# A lower bound from local energies: one C–H σ bond and two lone pairs of methanethiol with its C–H5 bond stretched to 1.25 Å

Methanethiol (CH₄S, SMILES CS), with its C–H5 bond stretched from 1.09 to 1.25 Å. We keep 6 electrons in 4 atom-centred combinations of RHF/6-31G* orbitals, and freeze the other 20. They are 1 = sp(S), 2 = p(S), 3 = sp(C→H5), 4 = s(H5). Only the Coulomb integrals (pp|qq) and the larger exchange integrals (pq|pq) are kept, and the mean field of the others is included in h. Off-diagonal elements of h that are smaller than 20 millihartree are dropped.

H = Σ h_pq E_pq + ½ Σ (pq|rs) (E_pq E_rs − δ_qr E_ps), where E_pq = a†_p↑ a_q↑ + a†_p↓ a_q↓. It is defined by these rounded integrals, in units of 5 millihartree, with h_pq = h_qp and (pq|rs) = (qp|rs) = (rs|pq). Any others are zero.
h11 = −494, h22 = −422, h33 = −382, h44 = −325, h13 = 7, h23 = −12, h34 = −62
(11|11) = 115, (11|22) = 91, (11|33) = 45, (11|44) = 35, (22|22) = 93, (22|33) = 50, (22|44) = 39, (33|33) = 152, (33|44) = 90, (44|44) = 156
(12|12) = 16

Proved bounds are rounded outwards, and the gaps between them come from the printed numbers. Means, estimates and other approximate numbers below are rounded one at a time, so a list of them can miss its exact total in the last digit, and one that shows as zero may just be small. The bounds and gains that are used to compare choices come from unrounded coefficients, so a proof with rounded ones can differ from them. Choices that are combined are tuned again together, so their gains do not simply add.

The aim is to bound the lowest energy E with three up and three down electrons from below, using only a guess at the sizes of the ground state's amplitudes.

## A trial state

For an upper bound use a Gutzwiller state ψ. Start from the determinant with these molecular orbitals, given as unnormalized combinations of orbitals 1 to 4:
two electrons in each of (50, 0, −1, 1), (0, 50, 2, −3) and (0, 1, 46, 50)
Expand it in occupations of the original orbitals, and multiply each term by g_p for every doubly occupied p, with g = (0.95, 0.95, 0.95, 0.65).
Let z1 be the number of electrons in orbital 1 minus one, m1 its up electrons minus its down electrons, and so on. Summing exactly over the determinants of ψ gives, after rounding,
⟨z⟩ ≈ (1.00, 0.99, 0.09, −0.08)
⟨z²⟩ ≈ (1.00, 0.99, 0.39, 0.39)
The off-diagonal elements of h contribute −122.15 to its energy and the rest of H −1546.89, both rounded up, so E ≤ −1669.04.

## One square for each pair of determinants

Choose any positive number u_I for each determinant I. If H connects I and J by the element t, take the vector v = u_J |I⟩ ± u_I |J⟩, with the sign of t. The nonnegative operator |t| v v†/(u_I u_J) has that same element, and has |t| u_J/u_I and |t| u_I/u_J on its diagonal. Subtracting one of these for every such pair leaves a diagonal operator, with the values
e_I = H_II − Σ_J |H_IJ| u_J/u_I, summed over J ≠ I.
So E is at least the lowest of these local energies, which is Barta's inequality. The off-diagonal elements of H are the h_pq, for an electron that moves between p and q, and the exchange integrals (pq|pq), for two opposite spins that change places or a pair that moves. Measure the local energies from −1571, the lowest H_II, and write a determinant by what each orbital holds.

Taking every u = 1 gives Gershgorin's bound.

The lowest local energies are those of these determinants, and of any with the same sum:
|22↑↓⟩: 0 − 2·62 − 12 − 7 = −143
|2220⟩: 47 − 2·62 = −77
|2202⟩: 81 − 2·62 − 2·12 − 2·7 = −81
So E ≥ −1571 − 143 = −1714. The mean local energy, weighted by u², is about 69.50.
That mean is the energy of u itself when the signs are ignored, so no choice of u can give a bound above it.

## Improving the guess

Raising u for a determinant raises its own local energy and lowers its neighbours'. So u should grow where the local energy is lowest. Take u to be a product of factors g^f, like a Jastrow factor, where each f is a simple function of the occupations. These are the families to try:
- each orbital's charge: z1, z2, z3, z4
- Gutzwiller factors: z1², z2², z3², z4²
- spins across the strong hops: m3 m4
- charges across the strong hops: z3 z4
- both ends of a strong hop charged: z3² z4²
- other pairs of charges: z1 z2, z1 z3, z2 z3, z2 z4
- other coupled spins: m1 m2, m1 m3, m2 m3
A family is promising if it accounts for much of the variation in the local energy. So each round shows the share of its variance, weighted by u², that a least-squares fit gains from the family. But the bound depends only on the lowest local energies, so a family helps only if it tells those determinants from their neighbours. The last column is the lowest local energy with that family added, when all the g are tuned to make it highest (computed, not proved). We take the best by that column, for up to four rounds. After each choice we tune the g with a preference for values near 1, round them, and then adjust them in steps of 0.01 to raise the bound. That preference, as well as the rounding, can leave the bound below the value in the table.

## Round 1

| family | share of the variance | lowest local energy |
| --- | --- | --- |
| each orbital's charge | 95% | −125.3 |
| Gutzwiller factors | 56% | −103.7 |
| spins across the strong hops | 26% | −113.4 |
| charges across the strong hops | 69% | −119.3 |
| both ends of a strong hop charged | 30% | −119.3 |
| other pairs of charges | 72% | −125.3 |
| other coupled spins | 33% | −143.0 |

Take Gutzwiller factors. Tuning, rounding and adjusting the g gives
u = 3.22^(z1²) · 3.45^(z2²) · 0.66^(z3²) · 1.24^(z4²)

The lowest local energies are those of these determinants, and of any with the same sum, where the ratios are shown rounded:
|22↑↓⟩: 0 − 124·0.8184 − 12·0.1913 − 7·0.2050 ≈ −105.21
|2220⟩: 47 − 124·1.2219 ≈ −104.52
|2↑2↓⟩: 74 − 62·1.8788 − 12·5.2273 ≈ −105.21
So E ≥ −1571 − 105.22 = −1676.22. The mean local energy, weighted by u², is about 23.31.

## Round 2

| family | share of the variance | lowest local energy |
| --- | --- | --- |
| each orbital's charge | 68% | −98.1 |
| spins across the strong hops | 0% | −103.7 |
| charges across the strong hops | 64% | −103.6 |
| both ends of a strong hop charged | 0% | −103.7 |
| other pairs of charges | 68% | −98.1 |
| other coupled spins | 0% | −103.7 |

Take each orbital's charge. Tuning, rounding and adjusting the g gives
u = 2.2^(z1²) · 2.18^(z2²) · 0.96^(z3²) · 0.81^(z4²) · 2.2^(z1) · 2.19^(z2) · 0.48^(z3) · 0.44^(z4)

The lowest local energies are those of these determinants, and of any with the same sum, where the ratios are shown rounded:
|22↑↓⟩: 0 − 62·0.848 − 62·0.713 − 12·0.097 − 7·0.095 ≈ −98.61
|2220⟩: 47 − 124·1.17884 ≈ −99.18
|2↑2↓⟩: 74 − 12·10.3607 − 62·0.7734 ≈ −98.28
So E ≥ −1571 − 99.18 = −1670.18. The mean local energy, weighted by u², is about −97.18.

## Round 3

| family | share of the variance | lowest local energy |
| --- | --- | --- |
| spins across the strong hops | 0% | −98.1 |
| charges across the strong hops | 0% | −98.1 |
| both ends of a strong hop charged | 0% | −98.1 |
| other pairs of charges | 0% | −98.1 |
| other coupled spins | 0% | −98.1 |

None of these beats the previous table's best by more than 2 millihartree, so stop.

## Where the slack is

The bound is about 1.14 below the upper bound. In ψ the squares account for 0.27 of that, and local energies above the lowest for 0.87. A perfect u would make all the local energies equal, and give about −1669.06 (computed, not proved), which is the lowest energy if every off-diagonal element of H is made negative. That is E itself, to these digits, so the fermions' signs cost nothing here.

## Result

So −1670.18 ≤ E ≤ −1669.04 is proved for this Hamiltonian. The window is 1.14 wide (about 5.7 millihartree). Diagonalizing in floating point gives E ≈ −1669.06, which isn't part of the proof.

# The same method for one C–H σ bond and two lone pairs of methanethiol with its C–H5 bond stretched to 1.50 Å

Methanethiol (CH₄S, SMILES CS), with its C–H5 bond stretched from 1.09 to 1.50 Å. We keep 6 electrons in 4 atom-centred combinations of RHF/6-31G* orbitals, and freeze the other 20. They are 1 = sp(S), 2 = p(S), 3 = sp(C→H5), 4 = s(H5). Only the Coulomb integrals (pp|qq) and the larger exchange integrals (pq|pq) are kept, and the mean field of the others is included in h. Off-diagonal elements of h that are smaller than 20 millihartree are dropped.

H = Σ h_pq E_pq + ½ Σ (pq|rs) (E_pq E_rs − δ_qr E_ps), where E_pq = a†_p↑ a_q↑ + a†_p↓ a_q↓. It is defined by these rounded integrals, in units of 5 millihartree, with h_pq = h_qp and (pq|rs) = (qp|rs) = (rs|pq). Any others are zero.
h11 = −492, h22 = −420, h33 = −367, h44 = −313, h13 = 7, h23 = −13, h34 = −43
(11|11) = 115, (11|22) = 91, (11|33) = 45, (11|44) = 33, (22|22) = 94, (22|33) = 50, (22|44) = 37, (33|33) = 141, (33|44) = 79, (44|44) = 145
(12|12) = 16

The aim is to bound the lowest energy E with three up and three down electrons from below, using only a guess at the sizes of the ground state's amplitudes.

## A trial state

For an upper bound use a Gutzwiller state ψ. Start from the determinant with these molecular orbitals, given as unnormalized combinations of orbitals 1 to 4:
two electrons in each of (50, 0, −1, 1), (0, 50, 3, −4) and (0, 1, 39, 50)
Expand it in occupations of the original orbitals, and multiply each term by g_p for every doubly occupied p, with g = (0.85, 0.85, 0.9, 0.55).
Summing exactly over the determinants of ψ gives, after rounding,
⟨z⟩ ≈ (1.00, 0.98, 0.01, 0.01)
⟨z²⟩ ≈ (1.00, 0.98, 0.34, 0.33)
The off-diagonal elements of h contribute −84.18 to its energy and the rest of H −1531.66, both rounded up, so E ≤ −1615.84.

## One square for each pair of determinants

The off-diagonal elements of H are the h_pq, for an electron that moves between p and q, and the exchange integrals (pq|pq), for two opposite spins that change places or a pair that moves. Measure the local energies from −1554, the lowest H_II, and write a determinant by what each orbital holds.

Taking every u = 1 gives Gershgorin's bound.

The lowest local energies are those of these determinants, and of any with the same sum:
|22↑↓⟩: 0 − 2·43 − 13 − 7 = −106
|2220⟩: 58 − 2·43 = −28
|2202⟩: 70 − 2·43 − 2·13 − 2·7 = −56
So E ≥ −1554 − 106 = −1660. The mean local energy, weighted by u², is about 73.31.

## Improving the guess

Take u to be a product of factors g^f, like a Jastrow factor, where each f is a simple function of the occupations. These are the families to try:
- each orbital's charge: z1, z2, z3, z4
- Gutzwiller factors: z1², z2², z3², z4²
- spins across the strong hops: m2 m3, m3 m4
- charges across the strong hops: z2 z3, z3 z4
- both ends of a strong hop charged: z2² z3², z3² z4²
- other pairs of charges: z1 z2, z1 z3, z1 z4, z2 z4
- other coupled spins: m1 m2, m1 m3
The last column is the lowest local energy with that family added, when all the g are tuned to make it highest (computed, not proved).

## Round 1

| family | share of the variance | lowest local energy |
| --- | --- | --- |
| each orbital's charge | 94% | −87.8 |
| Gutzwiller factors | 57% | −63.4 |
| spins across the strong hops | 32% | −76.0 |
| charges across the strong hops | 70% | −81.4 |
| both ends of a strong hop charged | 32% | −84.7 |
| other pairs of charges | 80% | −88.0 |
| other coupled spins | 32% | −106.0 |

Take Gutzwiller factors. Tuning, rounding and adjusting the g gives
u = 4.06^(z1²) · 4.68^(z2²) · 0.77^(z3²) · 0.92^(z4²)

The lowest local energies are those of these determinants, and of any with the same sum, where the ratios are shown rounded:
|22↑↓⟩: 0 − 86·0.7084 − 13·0.1645 − 7·0.1897 ≈ −64.39
|2220⟩: 58 − 86·1.4116 ≈ −63.40
|2↑2↓⟩: 66 − 13·6.0779 − 43·1.1948 ≈ −64.39
So E ≥ −1554 − 64.39 = −1618.39. The mean local energy, weighted by u², is about 25.31.

## Round 2

| family | share of the variance | lowest local energy |
| --- | --- | --- |
| each orbital's charge | 68% | −61.9 |
| spins across the strong hops | 0% | −63.3 |
| charges across the strong hops | 65% | −62.2 |
| both ends of a strong hop charged | 0% | −63.3 |
| other pairs of charges | 68% | −61.9 |
| other coupled spins | 0% | −63.3 |

Take each orbital's charge. Tuning, rounding and adjusting the g gives
u = 2.3^(z1²) · 1.81^(z2²) · 0.95^(z3²) · 0.74^(z4²) · 2.28^(z1) · 1.9^(z2) · 0.49^(z3) · 0.48^(z4)

The lowest local energies are those of these determinants, and of any with the same sum, where the ratios are shown rounded:
|22↑↓⟩: 0 − 43·0.7176 − 43·0.6887 − 13·0.1354 − 7·0.0888 ≈ −62.85
|2↑2↓⟩: 66 − 13·7.388 − 43·0.763 ≈ −62.85
|2↑↓2⟩: 87 − 13·6.66745 − 43·1.31053 − 13·0.44345 − 7·0.08877 ≈ −62.42
So E ≥ −1554 − 62.86 = −1616.86. The mean local energy, weighted by u², is about −61.30.

## Round 3

| family | share of the variance | lowest local energy |
| --- | --- | --- |
| spins across the strong hops | 0% | −61.9 |
| charges across the strong hops | 0% | −61.9 |
| both ends of a strong hop charged | 0% | −61.9 |
| other pairs of charges | 0% | −61.9 |
| other coupled spins | 0% | −61.9 |

None of these beats the previous table's best by more than 2 millihartree, so stop.

## Where the slack is

The bound is about 1.02 below the upper bound. In ψ the squares account for 0.27 of that, and local energies above the lowest for 0.75. A perfect u would make all the local energies equal, and give about −1615.91 (computed, not proved), which is the lowest energy if every off-diagonal element of H is made negative. That is E itself, to these digits, so the fermions' signs cost nothing here.

## Result

So −1616.86 ≤ E ≤ −1615.84 is proved for this Hamiltonian. The window is 1.02 wide (about 5.1 millihartree). Diagonalizing in floating point gives E ≈ −1615.91, which isn't part of the proof.

# The same method for one C–H σ bond and two lone pairs of methanethiol with its C–H5 bond stretched to 2.60 Å

Methanethiol (CH₄S, SMILES CS), with its C–H5 bond stretched from 1.09 to 2.60 Å. We keep 6 electrons in 4 atom-centred combinations of RHF/6-31G* orbitals, and freeze the other 20. They are 1 = sp(S), 2 = p(S), 3 = p(C→H5), 4 = s(H5). Only the Coulomb integrals (pp|qq) and the larger exchange integrals (pq|pq) are kept, and the mean field of the others is included in h. Off-diagonal elements of h that are smaller than 20 millihartree are dropped.

H = Σ h_pq E_pq + ½ Σ (pq|rs) (E_pq E_rs − δ_qr E_ps), where E_pq = a†_p↑ a_q↑ + a†_p↓ a_q↓. It is defined by these rounded integrals, in units of 5 millihartree, with h_pq = h_qp and (pq|rs) = (qp|rs) = (rs|pq). Any others are zero.
h11 = −487, h22 = −413, h33 = −326, h44 = −259, h13 = 10, h23 = −13, h34 = −12
(11|11) = 116, (11|22) = 92, (11|33) = 45, (11|44) = 27, (22|22) = 94, (22|33) = 50, (22|44) = 30, (33|33) = 119, (33|44) = 49, (44|44) = 120
(12|12) = 17

The aim is to bound the lowest energy E with three up and three down electrons from below, using only a guess at the sizes of the ground state's amplitudes.

## A trial state

For an upper bound use a Gutzwiller state ψ. Start from the determinant with these molecular orbitals, given as unnormalized combinations of orbitals 1 to 4:
two electrons in each of (50, 0, −3, 3), (0, 50, 8, −7) and (−2, 3, 17, 50)
Expand it in occupations of the original orbitals, and multiply each term by g_p for every doubly occupied p, with g = (0.9, 0.75, 0.8, 0.1).
Summing exactly over the determinants of ψ gives, after rounding,
⟨z⟩ ≈ (0.99, 0.95, 0.03, 0.02)
⟨z²⟩ ≈ (0.99, 0.95, 0.12, 0.08)
The off-diagonal elements of h contribute −19.36 to its energy and the rest of H −1479.78, both rounded up, so E ≤ −1499.14.

## One square for each pair of determinants

The off-diagonal elements of H are the h_pq, for an electron that moves between p and q, and the exchange integrals (pq|pq), for two opposite spins that change places or a pair that moves. Measure the local energies from −1488, the lowest H_II, and write a determinant by what each orbital holds.

Taking every u = 1 gives Gershgorin's bound.

The lowest local energies are those of these determinants, and of any with the same sum:
|22↑↓⟩: 0 − 2·12 − 13 − 10 = −47
|2202⟩: 62 − 2·13 − 2·12 − 2·10 = −8
|2↑↓2⟩: 66 − 2·13 − 12 − 10 = 18
So E ≥ −1488 − 47 = −1535. The mean local energy, weighted by u², is about 79.44.

## Improving the guess

Take u to be a product of factors g^f, like a Jastrow factor, where each f is a simple function of the occupations. These are the families to try:
- each orbital's charge: z1, z2, z3, z4
- Gutzwiller factors: z1², z2², z3², z4²
- spins across the strong hops: m1 m3, m2 m3, m3 m4
- charges across the strong hops: z1 z3, z2 z3, z3 z4
- both ends of a strong hop charged: z1² z3², z2² z3², z3² z4²
- other pairs of charges: z1 z2, z1 z4, z2 z4
- other coupled spins: m1 m2
The last column is the lowest local energy with that family added, when all the g are tuned to make it highest (computed, not proved).

## Round 1

| family | share of the variance | lowest local energy |
| --- | --- | --- |
| each orbital's charge | 90% | −27.2 |
| Gutzwiller factors | 60% | −13.2 |
| spins across the strong hops | 38% | −18.8 |
| charges across the strong hops | 67% | −28.7 |
| both ends of a strong hop charged | 40% | −26.7 |
| other pairs of charges | 70% | −28.3 |
| other coupled spins | 27% | −47.0 |

Take Gutzwiller factors. Tuning, rounding and adjusting the g gives
u = 6.58^(z1²) · 3.29^(z2²) · 0.73^(z3²) · 0.55^(z4²)

The lowest local energies are those of these determinants, and of any with the same sum, where the ratios are shown rounded:
|22↑↓⟩: 0 − 24·0.4015 − 13·0.2219 − 10·0.1109 ≈ −13.63
|2↑2↓⟩: 54 − 13·4.50685 − 12·0.75342 ≈ −13.63
|2↑↓2⟩: 66 − 26·2.4017 − 12·1.3273 − 10·0.1109 ≈ −13.48
So E ≥ −1488 − 13.64 = −1501.64. The mean local energy, weighted by u², is about 17.26.

## Round 2

| family | share of the variance | lowest local energy |
| --- | --- | --- |
| each orbital's charge | 55% | −11.3 |
| spins across the strong hops | 0% | −13.1 |
| charges across the strong hops | 55% | −11.5 |
| both ends of a strong hop charged | 0% | −13.1 |
| other pairs of charges | 55% | −11.3 |
| other coupled spins | 0% | −13.2 |

Take each orbital's charge. Tuning, rounding and adjusting the g gives
u = 2.36^(z1²) · 1.41^(z2²) · 0.89^(z3²) · 0.36^(z4²) · 2.35^(z1) · 1.41^(z2) · 0.5^(z3) · 0.6^(z4)

The lowest local energies are those of these determinants, and of any with the same sum, where the ratios are shown rounded:
|22↑↓⟩: 0 − 12·0.3845 − 12·0.2670 − 13·0.2238 − 10·0.0802 ≈ −11.53
|2↑↓2⟩: 66 − 13·3.539 − 12·2.060 − 13·0.445 − 10·0.080 ≈ −11.31
|↑22↓⟩: 119 − 10·12.463 − 12·0.485 ≈ −11.45
So E ≥ −1488 − 11.53 = −1499.53. The mean local energy, weighted by u², is about −11.15.

## Round 3

| family | share of the variance | lowest local energy |
| --- | --- | --- |
| spins across the strong hops | 1% | −11.3 |
| charges across the strong hops | 1% | −11.3 |
| both ends of a strong hop charged | 1% | −11.3 |
| other pairs of charges | 1% | −11.3 |
| other coupled spins | 1% | −11.3 |

None of these beats the previous table's best by more than 2 millihartree, so stop.

## Where the slack is

The bound is about 0.39 below the upper bound. In ψ the squares account for 0.20 of that, and local energies above the lowest for 0.18. Rounding accounts for the remaining 0.01. A perfect u would make all the local energies equal, and give about −1499.28 (computed, not proved), which is the lowest energy if every off-diagonal element of H is made negative. That is E itself, to these digits, so the fermions' signs cost nothing here.

## Result

So −1499.53 ≤ E ≤ −1499.14 is proved for this Hamiltonian. The window is 0.39 wide (about 2.0 millihartree). Diagonalizing in floating point gives E ≈ −1499.28, which isn't part of the proof.

# The same method for 8 electrons in 6 orbitals of the molecule NCC(N)=NO with its N5–O bond stretched to 1.60 Å

The molecule C₂H₇N₃O (SMILES NCC(N)=NO, with its heavy atoms numbered from the left), with its N5–O bond stretched from 1.42 to 1.60 Å. Bond lengths in Å: C2–C3 1.51; C3–N5 1.27. We keep 8 electrons in 6 atom-centred combinations of RHF/6-31G orbitals, and freeze the other 40. They are 1 = sp(C2→C3), 2 = sp(C3→C2), 3 = sp(N5), 4 = p(O), 5 = p(C3), 6 = p(N5). Only the Coulomb integrals (pp|qq) and the larger exchange integrals (pq|pq) are kept, and the mean field of the others is included in h. Off-diagonal elements of h that are smaller than 30 millihartree are dropped.

H = Σ h_pq E_pq + ½ Σ (pq|rs) (E_pq E_rs − δ_qr E_ps), where E_pq = a†_p↑ a_q↑ + a†_p↓ a_q↓. It is defined by these rounded integrals, in units of 10 millihartree, with h_pq = h_qp and (pq|rs) = (qp|rs) = (rs|pq). Any others are zero.
h11 = −231, h22 = −288, h33 = −343, h44 = −276, h55 = −261, h66 = −326, h12 = −45, h13 = −4, h23 = 9, h46 = −7, h56 = −18
(11|11) = 79, (11|22) = 50, (11|33) = 21, (11|44) = 19, (11|55) = 37, (11|66) = 23, (22|22) = 83, (22|33) = 29, (22|44) = 21, (22|55) = 62, (22|66) = 33, (33|33) = 78, (33|44) = 29, (33|55) = 30, (33|66) = 64, (44|44) = 78, (44|55) = 20, (44|66) = 30, (55|55) = 61, (55|66) = 35, (66|66) = 70
(25|25) = 7, (36|36) = 9

The aim is to bound the lowest energy E with four up and four down electrons from below, using only a guess at the sizes of the ground state's amplitudes.

## A trial state

For an upper bound use a Gutzwiller state ψ. Start from the determinant with these molecular orbitals, given as unnormalized combinations of orbitals 1 to 6:
two electrons in each of (1, 1, 0, 0, 0, 0), (1, −1, 20, 0, 0, 0), (0, 0, 0, 20, −1, 1) and (0, 0, 0, 0, 19, 20)
Expand it in occupations of the original orbitals, and multiply each term by g_p for every doubly occupied p, with g = (0.8, 0.9, 0.85, 0.8, 0.5, 0.95).
Summing exactly over the determinants of ψ gives, after rounding,
⟨z⟩ ≈ (−0.04, 0.06, 0.99, 0.99, −0.24, 0.25)
⟨z²⟩ ≈ (0.42, 0.42, 0.99, 0.99, 0.38, 0.38)
The off-diagonal elements of h contribute −124.947 to its energy and the rest of H −1356.219, both rounded up, so E ≤ −1481.16.

## One square for each pair of determinants

The off-diagonal elements of H are the h_pq, for an electron that moves between p and q, and the exchange integrals (pq|pq), for two opposite spins that change places or a pair that moves. Measure the local energies from −1380, the lowest H_II, and write a determinant by what each orbital holds.

Taking every u = 1 gives Gershgorin's bound.

The lowest local energies are those of these determinants, and of any with the same sum:
|↑↓22↓↑⟩: 0 − 2·45 − 2·18 − 9 − 7 − 4 = −146
|↑↓22↑↓⟩: 7 − 2·45 − 2·18 − 2·7 − 9 − 4 = −146
|↑↓2202⟩: 13 − 2·45 − 2·18 − 9 − 4 = −126
So E ≥ −1380 − 146 = −1526. The mean local energy, weighted by u², is about 23.18.

## Improving the guess

Take u to be a product of factors g^f, like a Jastrow factor, where each f is a simple function of the occupations. These are the families to try:
- each orbital's charge: z1, z2, z3, z4, z5, z6
- Gutzwiller factors: z1², z2², z3², z4², z5², z6²
- spins across the strong hops: m1 m2, m5 m6
- charges across the strong hops: z1 z2, z5 z6
- both ends of a strong hop charged: z1² z2², z5² z6²
- other pairs of charges: z1 z5, z2 z5, z2 z6, z3 z5, z3 z6, z4 z6
- other coupled spins: m1 m3, m2 m3, m2 m5, m3 m6, m4 m6
The last column is the lowest local energy with that family added, when all the g are tuned to make it highest (computed, not proved).

## Round 1

| family | share of the variance | lowest local energy |
| --- | --- | --- |
| each orbital's charge | 77% | −129.7 |
| Gutzwiller factors | 22% | −119.8 |
| spins across the strong hops | 10% | −128.8 |
| charges across the strong hops | 40% | −132.2 |
| both ends of a strong hop charged | 11% | −130.6 |
| other pairs of charges | 34% | −141.6 |
| other coupled spins | 1% | −138.5 |

Take Gutzwiller factors. Tuning, rounding and adjusting the g gives
u = 1.03^(z1²) · 0.87^(z2²) · 2.88^(z3²) · 4.45^(z4²) · 0.91^(z5²) · 1.02^(z6²)

The lowest local energies are those of these determinants, and of any with the same sum, where the ratios are shown rounded:
|↑↓22↓↑⟩: 0 − 90·0.8961 − 36·0.9282 − 9·0.3021 − 7·0.2292 − 4·0.3576 ≈ −119.82
|↑↓22↑↓⟩: 7 − 90·0.8961 − 36·0.9282 − 7·1.0000 − 9·0.3021 − 7·0.2292 − 4·0.3576 ≈ −119.82
|022202⟩: 29 − 90·1.11595 − 36·1.07735 − 7·1.00000 − 8·0.33711 ≈ −119.92
So E ≥ −1380 − 119.92 = −1499.92. The mean local energy, weighted by u², is about 20.90.

## Round 2

| family | share of the variance | lowest local energy |
| --- | --- | --- |
| each orbital's charge | 64% | −110.5 |
| spins across the strong hops | 3% | −119.2 |
| charges across the strong hops | 41% | −115.3 |
| both ends of a strong hop charged | 2% | −118.8 |
| other pairs of charges | 26% | −109.2 |
| other coupled spins | 1% | −118.8 |

Take other pairs of charges. Tuning, rounding and adjusting the g gives
u = 0.91^(z1²) · 0.92^(z2²) · 2.76^(z3²) · 5.49^(z4²) · 0.73^(z5²) · 1.05^(z6²) · 1.33^(z1 z5) · 1.13^(z2 z5) · 0.94^(z2 z6) · 0.97^(z3 z5) · 0.91^(z3 z6) · 1.3^(z4 z6)

The lowest local energies are those of these determinants, and of any with the same sum, where the ratios are shown rounded:
|022202⟩: 29 − 90·1.07962 − 36·0.96688 − 7·0.60198 − 8·0.31910 ≈ −109.74
|0222↑↓⟩: 31 − 90·1.19446 − 18·1.03425 − 18·0.56807 − 8·0.39815 − 7·0.16360 ≈ −109.67
|↑2↓202⟩: 33 − 36·1.2064 − 45·0.8940 − 9·3.3833 − 4·3.1338 − 4·2.0129 − 7·1.1317 ≈ −109.62
So E ≥ −1380 − 109.75 = −1489.75. The mean local energy, weighted by u², is about 25.79.

## Round 3

| family | share of the variance | lowest local energy |
| --- | --- | --- |
| each orbital's charge | 33% | −103.8 |
| spins across the strong hops | 2% | −108.7 |
| charges across the strong hops | 33% | −105.3 |
| both ends of a strong hop charged | 1% | −108.7 |
| other coupled spins | 1% | −108.7 |

Take each orbital's charge. Tuning, rounding and adjusting the g gives
u = 0.88^(z1²) · 0.95^(z2²) · 1.46^(z3²) · 1.78^(z4²) · 0.98^(z5²) · 0.72^(z6²) · 1.61^(z1 z5) · 1.43^(z2 z5) · 0.97^(z2 z6) · 1.03^(z3 z5) · 0.51^(z3 z6) · 0.77^(z4 z6) · 0.6^(z1) · 0.61^(z2) · 2.96^(z3) · 1.79^(z4) · 0.38^(z5) · 1.38^(z6)

The lowest local energies are those of these determinants, and of any with the same sum, where the ratios are shown rounded:
|0222↑↓⟩: 31 − 90·1.1766 − 18·1.0669 − 18·0.4666 − 8·0.1578 − 7·0.1543 ≈ −104.84
|↑2↓202⟩: 33 − 9·5.4436 − 45·0.8343 − 36·0.7472 − 4·5.0528 − 7·0.4124 − 4·0.3267 ≈ −104.84
|202↑↓2⟩: 64 − 90·1.1796 − 7·6.0991 − 18·0.8267 − 18·0.2826 ≈ −104.83
So E ≥ −1380 − 104.84 = −1484.84. The mean local energy, weighted by u², is about −62.55.

## Round 4

| family | share of the variance | lowest local energy |
| --- | --- | --- |
| spins across the strong hops | 32% | −103.8 |
| charges across the strong hops | 3% | −103.8 |
| both ends of a strong hop charged | 2% | −103.8 |
| other coupled spins | 8% | −103.8 |

None of these beats the previous table's best by more than 2 millihartree, so stop.

## Where the slack is

The bound is about 3.68 below the upper bound. In ψ the squares account for 2.09 of that, and local energies above the lowest for 1.58. Rounding accounts for the remaining 0.01. A perfect u would give about −1481.63 (computed, not proved), which is the lowest energy if every off-diagonal element of H is made negative. The rest of the way to E is the price of ignoring the signs, which can't all be favourable around every loop of moves.

## Result

So −1484.84 ≤ E ≤ −1481.16 is proved for this Hamiltonian. The window is 3.68 wide (about 37 millihartree). Diagonalizing in floating point gives E ≈ −1481.62, which isn't part of the proof.